Zero-point isotope shift between ¹⁰⁷Ag²⁷Al and ¹⁰⁹Ag²⁷Al

The ¹Σ⁺ state of ¹⁰⁷Ag²⁷Al, not rotating, is modelled in cm⁻¹ on the whole line by

H = −1.126759 d²/dx² + V, V = 13860y² − 200y³ + 1800y⁴ − 700y⁵, y = 1 − e⁻ˣ < 1.

Here x = 1.2(r − 2.497) for a bond length r in Å, and the reduced mass 21.54408 u gives the kinetic coefficient K = 1.126759. V was fitted to CCSD(T)/def2-TZVPP energies from 2.23 to 2.96 Å (rms error 2 cm⁻¹ about its unrounded minimum) and made to keep a single well outside that range; the rounded numbers define H.

For ¹⁰⁹Ag²⁷Al (reduced mass 21.62409 u) V is the same and K = 1.12259. With E(K) the lowest eigenvalue, bound Δ = E(1.126759) − E(1.12259), and the rms spread of r in ¹⁰⁷Ag²⁷Al. All claims are about this model, not about experiment.

Bounds, including derived ones and any figure marked "at least", are rounded outwards (lower ones down, upper ones up). Percentages of Δ come from the printed bounds, and ⟨V⟩ is the printed upper bound less the kinetic energy.

Sturm's theorem gives V ≥ 13869(y − 3×10⁻⁵)² − 0.034, a Morse curve, so at each K used below

E(K) ≥ 0.99997√(13869K) − K/4 − 0.034.

This is 124.688 for ¹⁰⁷Ag²⁷Al and 124.458 for ¹⁰⁹Ag²⁷Al. The state exp(−px − be⁻ˣ) has kinetic energy Kp/2. For ¹⁰⁷Ag²⁷Al, p = 110.59 and b = 111.1 give 62.304139 and ⟨V⟩ ≈ 62.487007, so E ≤ 124.791146, with energy variance 0.08510. For ¹⁰⁹Ag²⁷Al, p = 110.79 and b = 111.3 give 62.185873 and ⟨V⟩ ≈ 62.374523, so E ≤ 124.560396, with energy variance 0.08512. From V ≥ 13900y² − 1, the next levels are at least 371.9 and 371.2. Temple's inequality subtracts 0.08510/247.11 and 0.08512/246.64, leaving the lower bounds 124.790801 and 124.560050.

Subtracting gives 0.12 ≤ Δ ≤ 0.34 with the Morse bound. But H is linear in K, so E(K) is concave, and the slope Δ/0.004169 lies between those of chords reaching a distance h further out on either side, to fictitious masses. Errors in E are then multiplied by 0.004169/h, while curvature costs more as h grows. With h = 0.2, the Morse formula gives E(1.326759) ≥ 135.279 and E(0.92259) ≥ 112.848, so

(135.279 − 124.791146)/0.2 ≤ Δ/0.004169 ≤ (124.560396 − 112.848)/0.2, or 0.218 ≤ Δ ≤ 0.245.

The table repeats this with three grades of bound on E, each also calculated at the fictitious masses. The last multiplies the trial state by a sextic in y (7 ms per mass), which gives [124.7910503, 124.7910504] and [124.5603001, 124.5603002] for the two real ones.

Δ from | Morse | Temple | Temple, 7 functions
subtraction | [0.12, 0.34] | [0.23040, 0.23110] | [0.2307501, 0.2307503]
h = 0.6 | [0.204, 0.276] | [0.205, 0.275] | [0.205, 0.275]
h = 0.2 | [0.218, 0.245] | [0.221, 0.243] | [0.221, 0.243]
h = 0.04 | [0.217, 0.244] | [0.2284, 0.2332] | [0.2285, 0.2331]
h = 0.01 | [0.186, 0.275] | [0.2298, 0.2317] | [0.2300, 0.2315]
h = 0.002 | [0.01, 0.45] | [0.2297, 0.2318] | [0.23043, 0.23107]

With the Morse bound, chords at h = 0.2 narrow the width from 95% of Δ to 12%. With Temple's, subtraction (0.30% of Δ) beats the best chords (0.82%, at h = 0.01). With 7 functions, subtraction (8.7×10⁻⁵% of Δ) beats the best chords (0.28%, at h = 0.002). The table's best ends give 0.2307501 ≤ Δ ≤ 0.2307503 cm⁻¹. The harmonic rule √13860·(√1.126759 − √1.12259) = 0.231404 is too high by at least 0.00065; less the Morse term 0.004169/4 it is 0.230362, too low by at least 0.00038.

The slope dE/dK is ⟨−d²/dx²⟩. Chords to K = 1.126759 ± 0.001, with 11 functions, put it between 55.285 and 55.31, so Heisenberg's inequality gives Var x ≥ 1/(4·55.31). In the other direction, the sum rule Σₙ(Eₙ − E₀)|x₀ₙ|² = 1.126759 gives Var x ≤ 1.126759/(E₁ − E₀). From V ≥ 13900y² − 1, E₂ ≥ 617, and Lehmann's method with 10 functions proves E₁ − E₀ ≥ 248.063. Dividing by the scale 1.2 Å⁻¹, the rms spread of r in ¹⁰⁷Ag²⁷Al lies in [5.602, 5.617] pm. A grid solution has 5.610 pm, with 0.47% of the sum rule beyond n = 1 (both uncertified). The harmonic value 5.59527 pm is too low by at least 0.0067 pm.

Gaps and ratios use the printed bounds unless stated. Intermediate decimals and uncertified values are each rounded from full precision, but the Morse term is subtracted from the harmonic rule as printed.